Delsarte–Yudin bounds for 13 particles on the sphere S² with the double-Gaussian potential exp(−0.6r²) − 0.25 exp(−0.15r²)

N = 13 classical particles lie on the unit sphere in ℝ³, and r is the chord between two. The energy E sums exp(−0.6r²) − 0.25 exp(−0.15r²) over all 78 pairs, and E₀ is its minimum. Particles may coincide.

Bounds, including those on the energy's second difference in N, are rounded outwards (lower ones down, upper ones up). Gaps and the slack on the trial come from the printed bounds.

Write exp(−0.6r²) − 0.25 exp(−0.15r²) as f(t), with t = x·y = 1 − r²/2. The zonal polynomials of S² are P₁ = t, P₂ = (3t² − 1)/2, P₃ = (5t³ − 3t)/2, P₄ = (35t⁴ − 30t² + 3)/8, P₅ = (63t⁵ − 70t³ + 15t)/8, … By the addition theorem, each structure factor S_k = 1 + (2/13) Σ_pairs P_k(t) is a sum of squares. For h = Σ c_k P_k,
E = 84.5 c₀ − 6.5 h(1) + Σ_pairs (f − h) + 6.5 Σ_(k≥1) c_k S_k,
so E₀ ≥ 84.5 c₀ − 6.5 h(1) if h ≤ f and c₁, c₂, … ≥ 0. Numerically f = 0.191 + 0.360 P₁ + 0.154 P₂ + 0.0372 P₃ + 0.00633 P₄ + 0.000838 P₅ + (9.07×10⁻⁵) P₆ + (8.33×10⁻⁶) P₇ + (7×10⁻⁷) P₈ + … No coefficient with 1 ≤ k ≤ 20 is below −10⁻⁵.

Linear programs find h, and interval arithmetic proves h ≤ f. The dual optimum (uncertified) gives a particle w partners at each contact point t, and its first negative S_k shows the least degree worth trying next.
degree | t (w) with w ≥ 0.01 | f(t) | lower bound | next S_k ≤ −0.002 (k ≤ 30) | seconds
1 | −0.083 (12) | 0.092 | 7.16 | S₂ = −4.9 | 0.05
2 | −1 (2.9), 0.212 (9.1) | −0.046, 0.191 | 10.390 | S₃ = −4.6 | 0.06
3 | −0.632 (5.7), 0.41 (6.3) | −0.012, 0.283 | 11.1845 | S₄ = −2.2 | 0.04
4 | −1 (1.2), −0.42 (5.6), 0.477 (5.3) | −0.046, 0.019, 0.32 | 11.25282 | S₅ = −0.78 | 0.06
5 | −0.898 (1.9), −0.341 (5.1), 0.489 (5) | −0.039, 0.033, 0.327 | 11.25579 | S₈ = −1.7 | 0.06
8 | −1 (0.63), −0.786 (1.7), −0.317 (4.7), 0.491 (5) | −0.046, −0.029, 0.037, 0.328 | 11.25587 | S₉ = −1.5 | 0.06
11 | −1 (0.35), −0.909 (1.1), −0.491 (3.1), −0.207 (2.5), 0.494 (4.9) | −0.046, −0.04, 0.007, 0.061, 0.33 | 11.25594 | S₁₅ = −0.11 | 0.07
15 | −0.996 (0.39), −0.906 (1.1), −0.49 (3.1), −0.207 (2.5), 0.494 (4.9) | −0.046, −0.04, 0.007, 0.061, 0.33 | 11.25594 | – | 0.08

The best of 300 descents has, numerically, the point group C4v and 4 kinds of site (4 + 4 + 4 + 1), with t from −0.996 to 0.573. Its S_k start 5×10⁻⁷, 1.4×10⁻⁵, 3.9×10⁻⁶, 0.062, 0.59, 2.9, 0.83, 1.5. Its verified energy gives 11.25594 ≤ E₀ ≤ 11.26124. Random positions average 14.888, so the correlation energy (the amount that the upper bound saves) is 3.627. Relative to the correlation energy, the gap is 113% at degree 1, 24% at 2, 2.1% at 3, 0.23% at 4, 0.15% at 5, 0.15% at 8, 0.15% at 11 and 0.15% at 15.

A short certificate is exactly
h = 0.190738 + 0.35983 P₁ + 0.15403 P₂ + 0.0368 P₃ + 0.00597 P₄ + 0.00061 P₅,
with h ≤ f proved on 10 subintervals. It has h(1) = 0.747978 against f(1) = 0.75, so E₀ ≥ 11.25550. Its slack on the trial is 0.00574. From unrounded values, the S_k supply 82.7% of that, including S₄ (41.7%) and S₅ (40.7%). The table shares out the rest, assigning the trial's pairs to the nearest local minimum of f − h.
t | P₁, P₂, P₃, P₄, P₅ | f | h | pairs | share of slack
−0.852 | −0.852, 0.589, −0.268, −0.042, 0.279 | −0.035083 | −0.035084 | 18 | 2.0%
−0.386 | −0.386, −0.277, 0.435, −0.087, −0.288 | 0.024578 | 0.024577 | 26 | 4.2%
0.489 | 0.489, −0.141, −0.441, −0.272, 0.114 | 0.327147 | 0.327141 | 34 | 11.1%

The same h gives E₀ ≥ 0.095369N² − 0.373989N for every N.
N | lower | upper
11 | 7.4257 | 7.4400
12 | 9.245268 | 9.245686
13 | 11.25550 | 11.26124
14 | 13.45647 | 13.45863
15 | 15.84819 | 15.85154
With the best bounds for 13, this puts E₀(14) − 2E₀(13) + E₀(12) between 0.179 and 0.193.